The Hartree–Fock weight in CaB, from energy moments

CaB has a bond of 2.69 Å, with z pointing from Ca to B. Ĥ is the Coulomb Hamiltonian of 5 electrons (20 more are frozen) in 8 orbitals: 7σ² 8σ² 3π¹ of Hartree–Fock (ROHF) in cc-pVTZ, and the 5 virtual combinations closest to the ANO-RCC-MB space. Its rounded integrals define a finite-basis problem, not the continuum one. Energies are in mEh, with totals counted from E(ROHF) = −701.277 Eh. The spin-averaged Fock levels are 7σ −507 (84% on B), 8σ −191 (74% on Ca), 3π −90/28, 9σ 35, 4π 70/132 and 10σ 181 (61% on Ca). Percentages are uncertified weights of orbitals on atoms and, below, of vectors in excitations i → a of the ROHF determinant (only the largest are listed).

ψ is the lowest of 252 ²B₁ states (in C₂v), with energy E₀. Bound w = |⟨Φ|ψ⟩|², for the ROHF determinant Φ, from its Lanczos coefficients a_k (diagonal) and b_k, which encode its energy moments, and a sharp floor under the second level. Bounds are rounded outwards. Widths are taken from the printed bounds; other table entries, intermediate steps and diagnostics use unrounded values.

As exceptions, (V/D)², the share of the variance and the share of the slack come from the printed numbers.

The second ²B₁ level (63% 8σ → 9σ), rounded down, is β = −12. A verified Cholesky factorization of Ĥ − β plus a rank-one term proves that only ψ lies below it (this step needs the whole matrix, and is not timed below). So w is Φ's whole weight below −12. These are the heaviest excitations in ψ, each with the norm V and mean energy D of its part of ĤΦ, and the first-order weight (V/D)² (all uncertified):
excitation | coupling V | energy D | (V/D)² | weight in ψ
8σ² → 9σ² | 67 | 200 | 0.11 | 0.078
8σ → 9σ | 11 | 35 | 0.099 | 0.036
8σ 3π → 9σ 4π | 30 | 288 | 0.011 | 0.016
8σ² → 3π² | 30 | 131 | 0.052 | 0.014
3π → 4π | 0 | – | 0 | 0.012

Their V² make up 23% of the variance, b₁² = 167.02². As the mean a₁ = 0 lies above β = −12, two moments allow w = 0. Next, a₂ = 507.08, so the Ritz values are 253.54 ∓ √(253.54² + 167.02²) = −50.07 and 557.15. As E₀ is below the first, averaging (Ĥ − 557.15)² in Φ gives w ≤ (167.02² + 557.15²)/607.22² ≈ 0.918 (Gauss). For the other side, the pivots of the Lanczos matrix minus β start from d₁ = 12, with d₂ = 507.08 + 12 − 167.02²/12 = −1805.6. Closing the chain with a* = β + b₂²/d₂ = −12 + 274.14²/(−1805.6) = −53.6 makes β an eigenvalue, with the levels −190.1, −12 and 655.6 (Gauss–Radau) and the lowest eigenvector (1, −1.1384, 2.2860). No spectrum with these moments has less weight below β (Chebyshev–Markov–Stieltjes), so w ≥ 1/(1 + 1.1384² + 2.2860²) ≈ 0.132.

Repeating this for 10 steps (0.8 ms to find a_k and b_k), the lowest levels also enclose E₀ (Lehmann, Ritz). The last column uses the uncertified w = 0.7616:
k | a_k | b_k | d_k | a* | E₀ ≥ | E₀ ≤ | w ≥ | w ≤ | width/(1 − w)
1 | 0 | 167 | 12 | 2313 | none | 0 | 0 | 1 | 4.2
2 | 507 | 274 | −1806 | −54 | −190.2 | −50.0 | 0.132 | 0.918 | 3.3
3 | 689 | 492 | 742 | 314 | −105.3 | −59.8 | 0.343 | 0.874 | 2.2
4 | 1127 | 608 | 813 | 442 | −83.3 | −64.2 | 0.516 | 0.840 | 1.4
5 | 1305 | 579 | 863 | 376 | −73.8 | −66.2 | 0.652 | 0.818 | 0.70
6 | 937 | 585 | 560 | 599 | −71.5 | −67.4 | 0.699 | 0.802 | 0.43
7 | 1299 | 777 | 700 | 851 | −70.6 | −68.1 | 0.719 | 0.789 | 0.29
8 | 1463 | 512 | 612 | 416 | −70.0 | −68.7 | 0.735 | 0.775 | 0.17
9 | 1088 | 547 | 672 | 433 | −69.58 | −69.00 | 0.746 | 0.769 | 0.096
10 | 1025 | 495 | 592 | 403 | −69.39 | −69.11 | 0.753 | 0.766 | 0.055

At k = 3, 79% of the slack is in the lower bound, whose spectrum puts 0.58 at −12. The true second level has 0.0037, and the heaviest excited levels have 0.073 at 14 (32% 8σ → 9σ), 0.0091 at 68 (25% 8σ → 9σ) and 0.029 at 226 (22% 8σ² → 3π 4π), uncertified. Lowering β to −41 or −58 would leave w ≥ 0.057 or 0. Knowing E₀ = −69.21 would give Gordon's w ≤ 1/(1 + (69.21/167.02)²) ≈ 0.854, and then [0.574, 0.807] at k = 2, [0.685, 0.788] at k = 3 and [0.727, 0.778] at k = 4.

Varying Ca–B, with new orbitals each time:
Ca–B | b₁ | a₂ | b₂ | β | w ≥ (Cantelli) | w at k = 2 | w later | heaviest excitation
2.30 Å | 172 | 511 | 295 | −16 | none | [0.100, 0.915] | [0.7515, 0.7559] at k = 12 | 11% 8σ² → 9σ²
2.69 Å | 167 | 507 | 274 | −12 | none | [0.132, 0.918] | [0.7591, 0.7626] at k = 12 | 7.8% 8σ² → 9σ²
3.10 Å | 162 | 494 | 244 | −6 | none | [0.202, 0.919] | [0.7974, 0.8002] at k = 12 | 4.9% 8σ² → 9σ²
3.60 Å | 158 | 477 | 215 | −1 | none | [0.283, 0.917] | [0.8405, 0.8435] at k = 10 | 3.0% 8σ² → 9σ²
4.30 Å | 157 | 461 | 198 | 6 | 0.001 | [0.374, 0.914] | [0.8538, 0.8571] at k = 6 | 2.8% 8σ² → 4π²

So w rises at each step from 2.30 Å to 4.30 Å.